Hydrogen in a spherical cavity: Temple and Lehmann bounds

In atomic units, H = −½∇² − 1/r acts in the 3D continuum region r < 3, with ψ = 0 at r = 3. Enclose E, the second level with ℓ = 1. Levels are counted within that sector.

Bounds, including intermediate ones, are rounded outwards (lower ones down, upper ones up). Gaps and percentages come from the printed numbers.

If E < ρ ≤ E₃, the third level, then (H − E)(H − ρ) ≥ 0. That gives Temple's E ≥ ⟨H⟩ − variance/(ρ − ⟨H⟩) whenever ⟨H⟩ < ρ. Removing the wall at r = 3 lowers every level, to the Coulomb level n = 1 + 3 = 4, so E₃ ≥ −1²/(2·4²) = −0.03125. A share 0.14 of the kinetic energy holds −1/r above its level n = 2, −0.125/0.14. The other 0.86 sees the empty cavity, whose third level exceeds 6.605, so E₃ ≥ 0.86·6.605 − 0.125/0.14 ≥ 4.787. The tangent 1/r ≤ (11/32)/r² + 8/11 turns the empty cavity's Bessel order 3/2 into 5/4. That function's third positive zero exceeds 10.54, so E₃ ≥ 10.54²/18 − 8/11 ≥ 5.444. Rounding down, take ρ = 5.4.

Put r = 3x and write the radial function as r f(x). On 0 < x < 1,
  Hf = [−x f″ − 4f′ − 6f]/(18x).
The measure is x⁴ dx, and f needs f(1) = 0. The first three basis functions are
  f₁ = 1 − x,  Hf₁ = −(1/9)/x + 1/3
  f₂ = x − x²,  Hf₂ = −(2/9)/x + 2/9 + (1/3)x
  f₃ = x² − x³,  Hf₃ = −5/9 + (2/3)x + (1/3)x²
i, j | ⟨fᵢ, fⱼ⟩ | ⟨fᵢ, Hfⱼ⟩ | ⟨Hfᵢ, Hfⱼ⟩
1, 1 | 1/105 | 1/180 | 19/2430
1, 2 | 1/168 | 4/945 | 23/2430
2, 2 | 1/252 | 29/7560 | 107/8505
1, 3 | 1/252 | 5/1512 | 13/1260
2, 3 | 1/360 | 5/1512 | 323/22680
3, 3 | 1/495 | 23/7560 | 19/1134

The 2×2 secular equation 135ε² − 468ε + 194 = 0 has roots 0.48138 and 2.9853 (rounded up), so E ≤ 2.9853. Lehmann's vector, which maximizes the Temple bound, is near
  f = 2f₁ − f₂ = 2 − 3x + x²,
  Hf = 4/9 − (1/3)x,
with ⟨H⟩ = 1/2 ≈ 0.50000 and variance 0.07850. Subtracting 0.07850/4.9 ≈ 0.01602 gives E ≥ 0.4839.
The 3×3 secular equation 36ε³ − 369ε² + 832ε − 319 = 0 has roots 0.48135, 2.5504 and 7.2184 (rounded up), so E ≤ 2.5504. Lehmann's vector is near
  f = 13f₁ − 34f₂ + 19f₃ = 13 − 47x + 53x² − 19x³,
  Hf = (55/9)/x − 124/9 + (4/3)x + (19/3)x²,
with ⟨H⟩ = 2519/988 ≈ 2.550 and variance 0.3150. Subtracting 0.3150/2.85 ≈ 0.111 gives E ≥ 2.439.

More polynomials close the gap, which is given relative to Δ = E₃ − E ≈ 3.18:
functions | Ritz upper | Temple with Ritz's vector | Lehmann lower | gap/Δ | seconds
2 | 3.0 | 0.0 | 0.4 | 0.82 | 0.002
3 | 2.56 | 2.43 | 2.44 | 0.038 | 0.003
4 | 2.525 | 2.417 | 2.492 | 0.010 | 0.004
5 | 2.51634 | 2.51503 | 2.51560 | 2.3e-4 | 0.006
7 | 2.5162092 | 2.5162063 | 2.5162073 | 6.0e-7 | 0.007
9 | 2.5162090474 | 2.5162090454 | 2.5162090461 | 4.1e-10 | 0.01

The lower bound that each floor gives, with three functions (the last is min Hψ/ψ for a polynomial with two nodes):
floor | ρ | Lehmann
free atom | −0.03125 | no bound
shared kinetic energy | 4.787 | 2.412
inverse-square tangent | 5.444 | 2.443
local energy | 5.7 | 2.452
At ρ = 5.4, raising the lower bound from 2.44 to 2.5162090461 closes 64% of the 3-function gap.

Local-energy bounds on the same level with ∂ψ/∂r = −σψ at r = 3:
σ | lower | upper
0 | 1.2311 | 1.2312
0.3 | 1.3419 | 1.3420
3 | 1.9867 | 1.9868
∞ (ψ = 0) | 2.5162 | 2.5163